Bounds on ground-state correlations in the Hubbard model on the ladder with decorated rungs at n = 5/9

Spin-½ electrons move on an infinite one-dimensional lattice with sites A, B and C in each cell. Each cell's bonds, with the far end's cell offset in brackets, are of two types:
  α (legs): A–A(1), C–C(1)
  β (rungs): A–B, B–C
Coordination numbers are 3 for A and C, and 2 for B.

  H = −Σ_bonds t T_ij + Σ_sites U d_i,

with T_ij = Σ_σ (c†_iσ c_jσ + h.c.), n_i = n_i↑ + n_i↓ and d_i = n_i↑ n_i↓. Here t = 1 and U = 8. There are n = 5/9 electrons per site, or 5/3 per cell, and e is the ground-state energy per site. What can be proved about ⟨d(A0)⟩ and ⟨S(A0)·S(B0)⟩, with S_i the spin at i, and about other local means, in any ground state averaged over the translations and point symmetries of H? Sites are named by position, so B1 is site B of cell 1.

Bounds and proved ranges are rounded outwards (lower ends down, upper ends up). Percentages and ratios come from the printed numbers.

Averaging also over spin rotations changes none of the means bounded here. The state's expectation values (moments) have the given density, and obey four more kinds of constraint. Minimizing and maximizing a mean over all symmetric moments that do so is a semidefinite program, whose dual certifies the range.

Positivity: ⟨O†O⟩ ≥ 0 for every O on one bond, and for all linear combinations of the following. Operators are taken from windows: those of radius 0 to 5, counted in bonds, around the sites A0 A1 hold 2, 6, 12, 18, 24 and 30 sites. The largest supplies c_i; b_i. That of radius 1 supplies S_i; {n_i, n_i²}; c_i c_i; c†_i c_j; c_i c_j; ñ_i c_j; S_i c_j; c†_i c_j c_j; S_i S_j. Here a pair i, j is a bond; ñ_i = n_i − 1; b_iσ = (2n_i,−σ − 1)c_iσ. Adjoints and all spin components are included. Positivity is also imposed for all O on the sites A0 B0 C0, A0 B0 A1 and A0 A1 A2. These involve 828 moments and give e ≥ −0.9123.

Energy: a ground state lies below every trial state. Uncorrelated sites, filled at random so as to minimize just the on-site terms, have energy 0. A Hartree–Fock state in a tripled cell (local spins up to 0.32, a net spin of 0.09 per site, densities that differ by up to 0.18 on equivalent sites) gives e ≤ −0.7130. Matrix-product states of bond dimension 16, 40 and 100 give e ≤ −0.7892, −0.8085 and −0.8199. So the moments' energy is held below −0.8199.

Stationarity: ⟨[H, O]⟩ = 0 for every number-conserving O. A search among O of low degree gave 48 independent equations with no new moments, raising the bound to −0.9103. Of four simple examples, the three most violated without stationarity follow. We write P_ij = c†_i↑ c†_i↓ c_j↓ c_j↑ + h.c., X_ij = Σ_σ (c†_iσ c_jσ + h.c.) n_i,−σ, Y_ij = Σ_σ (c†_iσ c_jσ + h.c.)(n_i,−σ − n_j,−σ)², S_ij = ½ c†_i σ c_j + h.c. (σ being the Pauli matrices) and R_kij = c†_k↑ c†_k↓ (c_i↓ c_j↑ + c_j↓ c_i↑) + h.c.
O = Σ_σ n_i,−σ c†_iσ c_jσ − h.c., with i = A2, j = A1, gives after merging equivalent terms
  4⟨d(A1)⟩ − ⟨n(A1) n(A2)⟩ + 4⟨S(A1)·S(A2)⟩ + 2⟨P(A1,A2)⟩ + 4⟨Y(A1,A2)⟩ + ⟨X(A1,B2)⟩ + ⟨X(A0,A2)⟩ − 0.5⟨n(A2) T(A1,B2)⟩ + 2⟨S(A2)·S(A1,B2)⟩ + ⟨R(A2,A1,B2)⟩ − 0.5⟨n(A2) T(A1,A3)⟩ + 2⟨S(A2)·S(A1,A3)⟩ + ⟨R(A2,A1,A3)⟩ = 0.
From the best trial state's unrounded means these terms are about 0.06, −0.28, −0.34, 0.03, 0.81, 0.06, 0.04, −0.03, −0.25, 0.07, −0.02, −0.25 and 0.07, with sum −0.03. Without stationarity, the moments found at the lowest and highest ⟨d(A0)⟩ make it −0.65 and 1.10.
O = Σ_σ c†_iσ c_jσ − h.c., with i = B0, j = A0, gives after merging equivalent terms
  −2⟨n(A0)⟩ + 2⟨n(B0)⟩ − 8⟨X(A0,B0)⟩ + 8⟨X(B0,A0)⟩ − ⟨T(A0,C0)⟩ + 2⟨T(B0,A1)⟩ = 0.
From the best trial state's unrounded means these terms are about −1.16, 1.02, −0.73, 0.45, −0.12 and 0.54, which cancel to two decimals. Without stationarity, the moments found at the lowest and highest ⟨d(A0)⟩ make it 0.78 and −0.77.
O = Σ_σ n_i,−σ c†_iσ c_jσ − h.c., with i = A0, j = B0, gives after merging equivalent terms
  4⟨d(A0)⟩ − ⟨n(A0) n(B0)⟩ + 4⟨S(A0)·S(B0)⟩ + 2⟨P(A0,B0)⟩ + 4⟨X(A0,B0)⟩ − 4⟨X(B0,A0)⟩ + 4⟨Y(A0,B0)⟩ + ⟨X(A0,C0)⟩ − ⟨n(A0) T(B0,A1)⟩ + 4⟨S(A0)·S(B0,A1)⟩ + 2⟨R(A0,B0,A1)⟩ = 0.
From the best trial state's unrounded means these terms are about 0.06, −0.22, −0.19, 0.02, 0.36, −0.22, 0.57, 0.03, −0.06, −0.50 and 0.14, with sum −0.01. Without stationarity, the moments found at the lowest and highest ⟨d(A0)⟩ make it −0.76 and 0.76.

Stability: the state is a ground state of H − μN for some chemical potential μ, so ⟨O†[H − μN, O]⟩ ≥ 0. This is imposed for linear combinations of one-site operators from the window of radius 1. Since μ is unknown, they have to conserve N. For Hermitian O it is the sum rule ⟨[O, [H, O]]⟩ ≥ 0:
  O = d(A0) gives ⟨X(A0,B0)⟩ + 2⟨X(A0,A1)⟩ ≥ 0;
  O = n(A0) gives ⟨T(A0,B0)⟩ + 2⟨T(A0,A1)⟩ ≥ 0.

The table has the proved ranges as constraints are added, and then as some are weakened again.
constraints | ⟨d(A0)⟩ | ⟨S(A0)·S(B0)⟩ | seconds
single bonds and energy | 0.0000 to 0.1254 | −0.411 to 0.111 | <0.1
positivity and energy | 0.0000 to 0.0454 | −0.204 to 0.061 | 3
+ stationarity | 0.0016 to 0.0302 | −0.194 to 0.056 | 3
+ stability | 0.0016 to 0.0302 | −0.194 to 0.056 | 3
all four, with the mean-field ceiling −0.7130 | 0.0000 to 0.0480 | −0.245 to 0.084 | 3
no energy ceiling | 0.0000 to 0.3318 | −0.305 to 0.139 | 3
no energy ceiling and no stability | 0.0000 to 0.4041 | −0.305 to 0.139 | 3
For ⟨d(A0)⟩, stationarity narrows the range by 37%. With no ceiling it is 12 times as wide, and there stability cuts 18% of the range. For ⟨S(A0)·S(B0)⟩, stationarity narrows the range by 5.7%. With no ceiling it is 1.8 times as wide.

With all constraints, the proved ranges are these, beside uncertified values.
mean | bonds apart | proved range | best trial state | mean field
⟨n(B0)⟩ | 0 | 0.315 to 0.702 | 0.509 | 0.528
⟨n(A0)⟩ | 0 | 0.482 to 0.676 | 0.579 | 0.569
⟨d(A0)⟩ | 0 | 0.0016 to 0.0302 | 0.0145 | 0.0149
⟨d(B0)⟩ | 0 | 0.000 to 0.033 | 0.005 | 0.003
⟨T(A0,A1)⟩ | 1 | 0.447 to 0.852 | 0.676 | 0.537
⟨T(A0,B0)⟩ | 1 | 0.520 to 0.891 | 0.692 | 0.663
⟨T(A0,B1)⟩ | 2 | −0.075 to 0.435 | 0.271 | 0.077
⟨T(A0,A2)⟩ | 2 | −0.274 to 0.553 | 0.227 | 0.112
⟨S(A0)·S(B0)⟩ | 1 | −0.194 to 0.056 | −0.049 | 0.027
⟨S(A0)·S(A1)⟩ | 1 | −0.214 to 0.067 | −0.086 | −0.023
⟨S(A0)·S(B1)⟩ | 2 | −0.250 to 0.096 | −0.031 | −0.015
⟨S(A0)·S(A2)⟩ | 2 | −0.320 to 0.120 | −0.018 | −0.002
⟨n(A0) n(A1)⟩ | 1 | 0.110 to 0.421 | 0.281 | 0.263
⟨n(A0) n(B0)⟩ | 1 | 0.098 to 0.330 | 0.218 | 0.193
⟨n(A0) n(A2)⟩ | 2 | 0.119 to 0.526 | 0.328 | 0.319
⟨P(A0,A1)⟩ | 1 | −0.023 to 0.049 | 0.014 | 0.016

The sign of the spin correlation is left open for ⟨S(A0)·S(B0)⟩, ⟨S(A0)·S(A1)⟩, ⟨S(A0)·S(B1)⟩ and ⟨S(A0)·S(A2)⟩. The ranges exclude none of the mean-field values. The energy itself is known to 11% of the 0.8199 gained over the uncorrelated sites: −0.9103 ≤ e ≤ −0.8199.